Stability against breakup of t d π⁻ π⁻

Four point charges move in continuous three-dimensional space, with H = Σ pᵢ²/2mᵢ + Σᵢ<ⱼ qᵢqⱼ/rᵢⱼ and ħ = 1. Particles 1 to 4 are t, d, π⁻, π⁻, with charges +1, +1, −1, −1 and masses 26.58, 17.75, 1.321, 1.321 in muon masses, so that energies are in muonic hartree. Only Coulomb forces act, and nothing decays. E is the bottom of the spectrum, at zero total momentum, with identical particles symmetric in space. Labels such as 13 name groups of particles. Is there a bound state, and by how much?

All bounds are rounded outwards (lower ones down, upper ones up), with T and the required −V rounded up. Percentages come from the printed numbers and, except the first trial function's, are rounded down.

By the HVZ theorem the continuum starts at the lowest breakup into two fragments. A trial energy proves binding only against lower bounds on those. A fragment with no attraction counts as 0, and a pair with attraction −g/r and ν = 1/mᵢ + 1/mⱼ has −g²/(2ν). Triples are bounded below by a verified local energy (Barta) or by their pairs. Upper bounds come from Gaussians or from their own breakups. Rounded outwards:
13 (t π⁻), 14: g = 1, ν = 1/26.58 + 1/1.321, energy [−0.62923, −0.62922]
23 (d π⁻), 24: g = 1, ν = 1/17.75 + 1/1.321, energy [−0.61475, −0.61474]
123 (t d π⁻), 124: [−0.69787, −0.69627], at least 10% below its pair 13
134 (t π⁻ π⁻): [−0.66561, −0.66235], at least 5.2% below its pair 13
234 (d π⁻ π⁻): [−0.64962, −0.64640], at least 5.1% below its pair 23

The breakups, up to symmetry, are:
fragments | their charges | energy
13 + 24 | 0, 0 | [−1.24398, −1.24396]
123 + 4 | +1, −1 | [−0.69787, −0.69627]
134 + 2 | −1, +1 | [−0.66561, −0.66235]
234 + 1 | −1, +1 | [−0.64962, −0.64640]
12 + 34 | +2, −2 | 0
The lowest is 13 + 24.

A first trial function is exp(−Σ aᵢⱼrᵢⱼ²), with a₁₃ = a₁₄ = 0.19, a₂₃ = a₂₄ = 0.18 and the rest zero. Its kinetic energy is (3/2)Σaν ≈ (3/2)(2 × 0.19 × 0.7946 + 2 × 0.18 × 0.8133) ≈ 0.892. Each ⟨1/r⟩ is √(8/(πΩ)), where Ω is the pair's resistance in a network of conductances aᵢⱼ: Ω₁₂ = 5.409, Ω₁₃ = Ω₁₄ = 3.983, Ω₂₃ = Ω₂₄ = 4.129, Ω₃₄ = 5.405. The potential energy is 0.6861 − 2 × 0.7996 − 2 × 0.7853 + 0.6864 ≈ −1.797. The total, about −0.905, is 27% short of −1.24398.

Sums of such Gaussians, symmetrized and with every aᵢⱼ locally optimized as a random search adds terms, under a growing cap on their widths, give in ball arithmetic the upper bounds U. Margins are relative, and rounded down.
Gaussians | U | margin below −1.24398 | seconds
1 | −1.077 | −13.5% | 0.07
3 | −1.243 | −0.0788% | 0.2
8 | −1.334 | 7.23% | 0.7
20 | −1.35409 | 8.85% | 2.4
60 | −1.35842 | 9.19% | 6.1
200 | −1.35873 | 9.22% | 23

U first passes −1.24398 with eight Gaussians. The system is bound, by at least 0.114. A separate comparison with the clamped-nuclei curve of H₂ gives E ≥ −1.4184, so the binding energy is at most 0.175.

In the last trial state (⟨1/r⟩ is rounded so as to raise the energy, and ⟨r⟩ is uncertified):
pairs | qᵢqⱼ | ⟨1/r⟩ | ⟨r⟩ | ⟨r⟩ of the pair alone
12 | +1 | 0.73363 | 1.54 | –
13, 14 | −1 | 1.0334 | 1.44 | 1.19
23, 24 | −1 | 1.0142 | 1.46 | 1.22
34 | +1 | 0.64416 | 2.00 | –
Its potential energy is thus V ≤ −2.7174, and its kinetic energy is found to be T ≤ 1.2661/m₁ + 1.2046/m₂ + 0.82117/m₃ + 0.82117/m₄. For other masses the same state, best dilated, gives E ≤ −V²/(4T). That proves binding if it's below each breakup whose fragments don't have opposite charges, since a 1/r tail binds any that do. For example:
change | T | E ≤ | those breakups ≥ | verdict
m₁ × 0.8 | 1.3707 | −1.3468 | −1.2367 (13 + 24) | bound
m₁ × 1.25 | 1.3493 | −1.3681 | −1.2500 (13 + 24) | bound
m₂ × 0.8 | 1.3758 | −1.3418 | −1.2336 (13 + 24) | bound
m₂ × 1.25 | 1.3452 | −1.3723 | −1.2527 (13 + 24) | bound
m₃ × 0.8 | 1.5142 | −1.2191 | −1.1280 (14 + 23) | bound
m₃ × 1.25 | 1.2345 | −1.4953 | −1.3921 (13 + 24) | bound
m₃ and m₄ × 0.8 | 1.6696 | −1.1056 | −1.0070 (13 + 24) | bound
m₃ and m₄ × 1.25 | 1.1102 | −1.6628 | −1.5327 (13 + 24) | bound
At the original masses it's enough that −V ≥ 2.6003 > √(4 × 1.3588 × 1.24398). The repulsions add up to at most 1.378 and can only raise thresholds, so they could all be 8.4% stronger.

Suppose that only one level of the trial state's symmetry lay below ρ = −1.24398, which isn't proved. With the state's variance of 0.0359 and ρ − U ≥ 0.114, Temple's inequality would give E ≥ −1.3587356 − 0.0359/0.114 ≥ −1.674, no better than −1.4184. A further calculation, which weights the residual by the inverse kinetic energy (Lehmann and Goerisch), would give −1.358969. Without the hypothesis, this shows only that some level lies between that value and ρ.